Free energy of the Blume–Capel model on the kagome lattice with second neighbours

The infinite kagome lattice with second neighbours has sites A, B and C in each cell (x,y). The bonds are A–B, A–B(−1,0), A–B(0,−1), A–B(−1,1), A–C, A–C(−1,0), A–C(0,−1), A–C(1,−1), B–C, B–C(1,0), B–C(0,−1), B–C(1,−1) and their translates, where a bare letter means cell 0. Each site has a spin σ = +1, 0 or −1. The Boltzmann weight has a factor (3/4)^(σᵢσⱼ) for each bond and (1/6)^(σᵢ²) for each site. Z sums these weights on a box of N sites with free boundaries. Bound p = lim (ln Z)/N, which is −βf per site.

Bounds are rounded outwards (lower ones down, upper ones up). Gaps and percentages come from the printed numbers.

Give the states +, 0, − independent probabilities (1/8, 3/4, 1/8) on every site. By Gibbs–Bogoliubov, p is at least any state's entropy plus its mean log weight, here 0.7356 + (1/4) ln(1/6), so p ≥ 0.2876.

Order the sites by y, then x, then letter, and write the weight as a product of one factor W per site, which depends on that site and on a few earlier ones, its shield. Summing over the last site turns its W into a number R(shield), and so on backwards, so each site multiplies Z by between min R and max R. Moving a positive factor from some sites in one W to their translates in another leaves p unchanged, and can make R more even. Each site is numbered 0, and its shield 1, 2, … is the first k of its list, but always includes those before the semicolon, with which it interacts.
A: C(−1,0), B(−1,0), C(1,−1), C(0,−1), B(0,−1); A(1,−1), C(2,−1)
B: A, C(1,−1), A(1,−1), C(0,−1); C(2,−1), B(−1,0), B(1,−1)
C: B, A, B(−1,0); C(−1,0), C(2,−1), C(1,−1), B(1,−1)
Shield states are listed up to reversing all spins.

With nothing moved, only the sites that interact with site 0 matter.
A: W = (3/4)^(σ₀σ₁ + σ₀σ₂ + σ₀σ₃ + σ₀σ₄ + σ₀σ₅) · (1/6)^(σ₀²). The 122 sums run from R(++0−−) = 2×0.1667 + 1 ≈ 1.333 to R(+++++) = 0.040 + 1 + 0.702 = 1.742.
B: W = (3/4)^(σ₀σ₁ + σ₀σ₂ + σ₀σ₃ + σ₀σ₄) · (1/6)^(σ₀²). The 41 sums run from R(++−−) = 2×0.1667 + 1 ≈ 1.333 to R(++++) = 0.0527 + 1 + 0.5267 ≈ 1.579.
C: W = (3/4)^(σ₀σ₁ + σ₀σ₂ + σ₀σ₃) · (1/6)^(σ₀²), so R(+++) = 0.070 + 1 + 0.395 = 1.465, R(++0) = R(+0+) = R(0++) = 0.094 + 1 + 0.296 = 1.390, R(+0−) = R(+−0) = R(0+−) = R(000) = 2×0.1667 + 1 ≈ 1.333, and otherwise R = 1.347.
Hence, rounding outwards, 1.333 × 1.333 × 1.333 ≤ e^(3p) ≤ 1.742 × 1.580 × 1.466, and 0.287 ≤ p ≤ 0.465.

At k = 3, move factors from 2,4 of A to 0,2 of B; 1,2 of A to 0,1 of C; 4,5 of A to 0,1 of C; 1,2 of B to 0,3 of A; 1,4 of B to 0,4 of A and 3,4 of B to 0,1 of A.
A: W = (3/4)^(σ₀σ₁ + σ₀σ₂ + σ₀σ₃ + σ₀σ₄ + σ₀σ₅) · (1/6)^(σ₀²) · (25/26)^(σ₂σ₄ + σ₄σ₅) · (23/24)^(σ₁σ₂) · (49/48)^(σ₀σ₃) · (25/24)^(σ₀σ₄) · (39/38)^(σ₀σ₁). The 122 sums run from R(++−+0) = 0.0905 + 0.9215 + 0.2607 ≈ 1.273 to R(+−−+−) = 0.2627 + 1.1286 + 0.1347 = 1.526.
B: W = (3/4)^(σ₀σ₁ + σ₀σ₂ + σ₀σ₃ + σ₀σ₄) · (1/6)^(σ₀²) · (26/25)^(σ₀σ₂) · (48/49)^(σ₁σ₂) · (24/25)^(σ₁σ₄) · (38/39)^(σ₃σ₄). The 41 sums run from R(++−0) = 0.127 + 0.980 + 0.209 = 1.316 to R(+−+−) = 0.175 + 1.091 + 0.189 = 1.455.
C: W = (3/4)^(σ₀σ₁ + σ₀σ₂ + σ₀σ₃) · (1/6)^(σ₀²) · (24/23)^(σ₀σ₁) · (26/25)^(σ₀σ₁), so R(+++) = 0.076 + 1 + 0.364 = 1.440, R(++0) = R(+0+) = 1.375, R(++−) = R(+00) = R(+−+) = 1.340, R(+0−) = R(+−0) = 1.334, R(+−−) = 1.356, R(0++) = 1.390, R(0+0) = R(00+) = 1.347, R(0+−) = R(000) = 2×0.1667 + 1 ≈ 1.333.
Hence, rounding outwards, 1.272 × 1.316 × 1.333 ≤ e^(3p) ≤ 1.526 × 1.456 × 1.441, and 0.267 ≤ p ≤ 0.388.

Next, arbitrary moved factors are optimized for each side separately, the lower one by a local search. The upper bound is then the Markov entropy decomposition, which replaces the entropy per site by that of a site given its shield. Gaps are relative to Δ = p + 0.0959, the gain over uniformly random states, which is 0.393 at the midpoint of the best bounds.
k | shield states | p ≥ | p ≤ | gap/Δ | time
3 | 177 | 0.289 | 0.309 | 5.1% | 0.4 s
4 | 204 | 0.290 | 0.305 | 3.8% | 0.4 s
5 | 366 | 0.291 | 0.305 | 3.6% | 0.5 s
6 | 1,095 | 0.2949 | 0.3001 | 1.3% | 2 s
7 | 3,282 | 0.2967 | 0.2982 | 0.38% | 10 s

Adding C(2,−1) for A, B(1,−1) for B and B(1,−1) for C at k = 7 divides the gap by 3.5. The Bethe approximation, 0.2987, lies 0.13% of Δ above the best upper bound. At k = 5, the upper bound is 0.465 with nothing moved, 0.342 with one-site factors and 0.305 with pairs, as with all factors.

The local distribution that attains the k = 7 upper bound has, uncertified, ⟨σᵢσⱼ⟩ = −0.019 and ⟨σᵢ²⟩ = 0.266, against 0 and 0.250 in the product state. With the weight (1/6)^(σᵢ²) changed to w^(σᵢ²), w = 5/33 gives p ≤ 0.2738 and w = 11/60 gives p ≤ 0.3244. As p is convex in ln w, with slope ⟨σᵢ²⟩, chords to p ≥ 0.2967 prove 0.240 ≤ ⟨σᵢ²⟩ ≤ 0.291, averaged over sites.